How much charge puts OB¹²⁺'s 1sσ level at −50?

An electron in ℝ³ has H = −½Δ − λ(8/r_A + 5/r_B) in atomic units, with A and B fixed 0.2 apart. 1sσ is the lowest level with axial angular momentum 0. We enclose the coupling λ at which its energy is −50.

Bounds are rounded outwards (lower ones down, upper ones up), and the denominator ⟨P·WP⟩ is rounded down. Gaps come from the printed bounds.

Put ξ = (r_A+r_B)/0.2, η = (r_B−r_A)/0.2 and ψ = e^(−ξ)P(ξ,η). Times 2r_Ar_B, the equation becomes LP = λWP, with W = 2.6ξ + 0.6η ≥ 2 and
LP = −(ξ²−1)(P_ξξ − 2P_ξ) − 2ξ(P_ξ − P) − (1−η²)(P_ηη − P) + 2ηP_η.
L is symmetric for the weight e^(−2ξ), under which ξ and η are independent, with ⟨ξ⟩ = 3/2, ⟨ξ²⟩ = 5/2, ⟨ξ³⟩ = 19/4, ⟨ξ⁴⟩ = 21/2, ⟨η²⟩ = 1/3, ⟨η⁴⟩ = 1/5, ⟨η⁶⟩ = 1/7 and ⟨η⁸⟩ = 1/9.

λ is the lowest eigenvalue of this problem, and Temple's bound needs a floor ρ under the second. The values of 1/λ are the eigenvalues of the attraction relative to −½Δ + 50. For one charge Z they are (1/10)Z times 1 (once), 1/2, 1/3, …, from hydrogen's levels at m = 0. By Weyl's inequality, the sum's second is at most A's second plus B's first. So 1/λ₂ ≤ (4/5)(1/2) + (1/2)(1), and ρ = 10/9 will do. Adding the two top ones already gives λ ≥ 10/13.

L acts as
L(1) = 1 + 2ξ − η²,
L(η²) = −2 + 7η² + 2ξη² − η⁴,
L(η) = 3η + 2ξη − η³,
L(ξ) = −2 − ξ + 4ξ² − ξη²,
so P = 12 + ξ + 4η + 3η² has LP = 4 + 23ξ + 12η + 4ξ² + 8ξη + 9η² + 5ξη² − 4η³ − 3η⁴ and WP = 31.2ξ + 7.2η + 2.6ξ² + 11ξη + 2.4η² + 7.8ξη² + 1.8η³.
Then ⟨P·LP⟩/⟨P·WP⟩ ≈ 816.9810/888.8500, the mean, is between 0.91914 and 0.91915, so λ ≤ 0.91915. The residual f = LP − 0.92WP is
4 − 5.704ξ + 5.376η + 1.608ξ² − 2.12ξη + 6.792η² − 2.176ξη² − 5.656η³ − 3η⁴.
Averaged over η, f² is about 35.758 − 77.266ξ + 61.471ξ² − 20.677ξ³ + 2.5857ξ⁴, and its exact coefficients give ⟨f²⟩ ≤ 2.48. The variance is at most ⟨f²/W⟩/⟨P·WP⟩, and W ≥ 2 puts that under 2.48/(2×888.8500) ≤ 0.00140. Temple's bound, mean − variance/(ρ − mean), is λ ≥ 0.91914 − 0.00140/(10/9 − 0.91915) ≥ 0.9118.

Goerisch's device recovers what W ≥ 2 wastes: for any polynomial w, ⟨f²/W⟩ ≤ 2⟨fw⟩ − ⟨Ww²⟩ + ⟨(f−Ww)²⟩/2. From 1.24 at w = 0, the best w of degrees (0,1) in ξ and η gives 1.02 (λ ≥ 0.91316), (1,2) gives 0.875 (λ ≥ 0.91401), (1,4) gives 0.702 (λ ≥ 0.91502), (2,6) gives 0.581 (λ ≥ 0.91573) and (4,8) gives 0.551 (λ ≥ 0.91591).

At w = 0, dropping any term but the 12 from 12 + ξ + 4η + 3η² leaves [0.842, 0.924] without 3η², [0.846, 0.935] without 4η and [0.890, 0.921] without ξ.

Lehmann's method maximizes Temple's bound over all P of given degrees in ξ and η, still with ρ = 10/9. The small w has the same degrees as P, and the large w, which the gap refers to, one more in ξ and two more in η. Each row raises whichever degree turns out to help more.
degrees | λ ≥ (small w) | λ ≥ (large w) | λ ≤ | gap/λ | time
(0,0) | 0.770 | 0.844 | 0.941 | 11% | 1 ms
(0,1) | 0.826 | 0.869 | 0.926 | 6.2% | 2 ms
(0,2) | 0.897 | 0.907 | 0.921 | 1.5% | 3 ms
(1,2) | 0.9150 | 0.9166 | 0.9188 | 0.24% | 7 ms
(1,3) | 0.91716 | 0.91783 | 0.91870 | 0.095% | 10 ms
(2,3) | 0.91830 | 0.91845 | 0.91864 | 0.021% | 20 ms
(2,4) | 0.918465 | 0.918540 | 0.918637 | 0.011% | 30 ms
(3,4) | 0.918603 | 0.918615 | 0.918633 | 0.0020% | 60 ms
(4,4) | 0.9186252 | 0.9186281 | 0.9186323 | 0.00046% | 0.1 s

By scaling, charges 8 and 5 at the distance 0.2λ have the energy (−50)/λ². By the virial theorem, distance times energy falls as they part, so OB¹²⁺ at 0.2 has 1sσ below (−50)/0.918633 ≤ −54.42.